Spin-polarized electrons in the n = 2 Landau level at ν = 2/3 with Rytova–Keldysh repulsion: bounds in the thermodynamic limit

Spin-polarized electrons are restricted to the n = 2 Landau level of the infinite plane, at filling ν = 2/3. In units of the magnetic length ℓ and e²/ℓ, the potential's Fourier transform is 2πf(q)/q with f = 1/(1 + q), the level's form factor is F(q) exp(−q²/4) with F = 1 − q² + (1/8) q⁴, and a uniform background cancels the q = 0 term. Bound e, the least energy per particle of a translation-invariant state.

Bounds are rounded outwards (lower ones down, upper ones up). Gaps come from the printed numbers.

A full level has the exchange energy −X, with X = ½∫ f F² exp(−q²/2) dq ≈ 0.241121 (rounded up), and uniform Hartree–Fock has e₀ = −νX ≈ −0.16075. Fourier components b_G of the local filling add Σ b_G² U(G)/(2ν), where U is the direct minus the exchange potential. These periodic states (the crystals are triangular), averaged over translations, bound e from above. Each shows its first shells with |b_G| > 0.002, with U at the unrounded G, and r collects the other shells and the rounding.
Stripes of wave number 1, G ≈ 1.00, 2.00, 4.00: e₀ + (3/4)·[2·0.276²·(−0.389) + 2·0.138²·(−0.326) + 2·0.069²·(−0.266) + r] ≤ −0.218, with r ≈ −0.0022.
Hole crystal, G ≈ 1.56, 2.69, 3.11: e₀ + (3/4)·[6·0.182²·(−0.333) + 6·0.055²·(−0.313) + 6·0.029²·(−0.298) + r] ≤ −0.215, with r ≈ −9×10⁻⁵.
Two-hole bubbles, G ≈ 1.10, 1.90, 2.20: e₀ + (3/4)·[6·0.172²·(−0.387) + 6·0.013²·(−0.325) + 6·0.021²·(−0.326) + r] ≤ −0.22223, with r ≈ −0.0121.
Three-hole bubbles, G ≈ 0.90, 1.56, 1.80: e₀ + (3/4)·[6·0.170²·(−0.373) + 6·0.006²·(−0.333) + 6·0.027²·(−0.325) + r] ≤ −0.219, with r ≈ −0.0128.

The pair projector on relative angular momentum m has the Fourier transform 4π L_m(q²) exp(−q²/2), with Laguerre's L_m. A positive-definite interaction costs at least its Hartree energy less its self-energy, which for that projector is ν − (−1)^m per particle. Pairs with even m don't occur, so their energies can be changed freely, and the others can be lowered. So add any pair energies w_m with w_m ≤ 0 for odd m and P(q) = f F² + 2q Σ w_m L_m(q²) ≥ 0 for q ≥ 0. As hole pairs can't be negative, the number of pairs per particle at each odd m is also at least 2(2ν − 1)/ν = 1. Then e ≥ −X − (1/3) Σ_even w_m + (2/3) Σ_odd w_m.
With w₀, …, w₆ = −0.021, 0, −0.011, −0.006, −0.015, −0.004, 0, Σ w_m L_m(x) = −0.057 + 0.12 x − 0.159 x²/2! + 0.106 x³/3! − 0.035 x⁴/4! + 0.004 x⁵/5!, at x = q². An exact root count shows P ≥ 0, with local minima of 0.00040 at q ≈ 1.09 and 0.0044 at q ≈ 2.47. So e ≥ −0.241121 + (−1/3)·(−0.047) + (2/3)·(−0.01) ≥ −0.23213.

The table gives nearly the best such bound, with w_m to six places, as more m are used, so its rows are separate certificates that can beat the more coarsely rounded working above. It also describes the dual optimum (uncertified): the rings where P = 0, which carry all its structure factor, and its pairs per particle in each channel, which would be 4/3 without correlations.
m ≤ | e ≥ | gap | first rings, q | pairs, m = 1, 3, … | time
0 | −0.24113 | 31% | – | – | 50 ms
2 | −0.24113 | 31% | – | – | 0.1 s
4 | −0.24113 | 31% | – | – | 0.1 s
6 | −0.23166 | 15% | 1.09, 2.48, 3.78 | 1.34, 1.00, 1.00 | 0.4 s
8 | −0.23088 | 14% | 1.10, 2.39, 3.47 | 1.32, 1.00, 1.00, 1.29 | 0.2 s
12 | −0.23087 | 14% | 1.10, 2.38, 3.45 | 1.32, 1.00, 1.00, 1.32 | 0.3 s
20 | −0.23082 | 14% | 1.10, 2.37, 3.37 | 1.32, 1.00, 1.00, 1.36 | 0.5 s
32 | −0.23079 | 14% | 1.10, 2.35, 3.16 | 1.32, 1.00, 1.00, 1.40 | 1 s
So −0.23079 ≤ e ≤ −0.22223, with the lower bound from the row m ≤ 32, whose own certificate isn't printed. Gaps are shares of e₀ − (−0.22223) = 0.06148, and include the trial state's error.

Other fillings, with m ≤ 20:
ν | e ≥ | e ≤ | best state tried
1/6 | −0.20494 | −0.19224 | electron crystal
1/4 | −0.21366 | −0.19740 | two-electron bubbles
1/3 | −0.22051 | −0.20335 | two-electron bubbles
2/5 | −0.22517 | −0.20599 | three-electron bubbles
1/2 | −0.22870 | −0.21015 | three-electron bubbles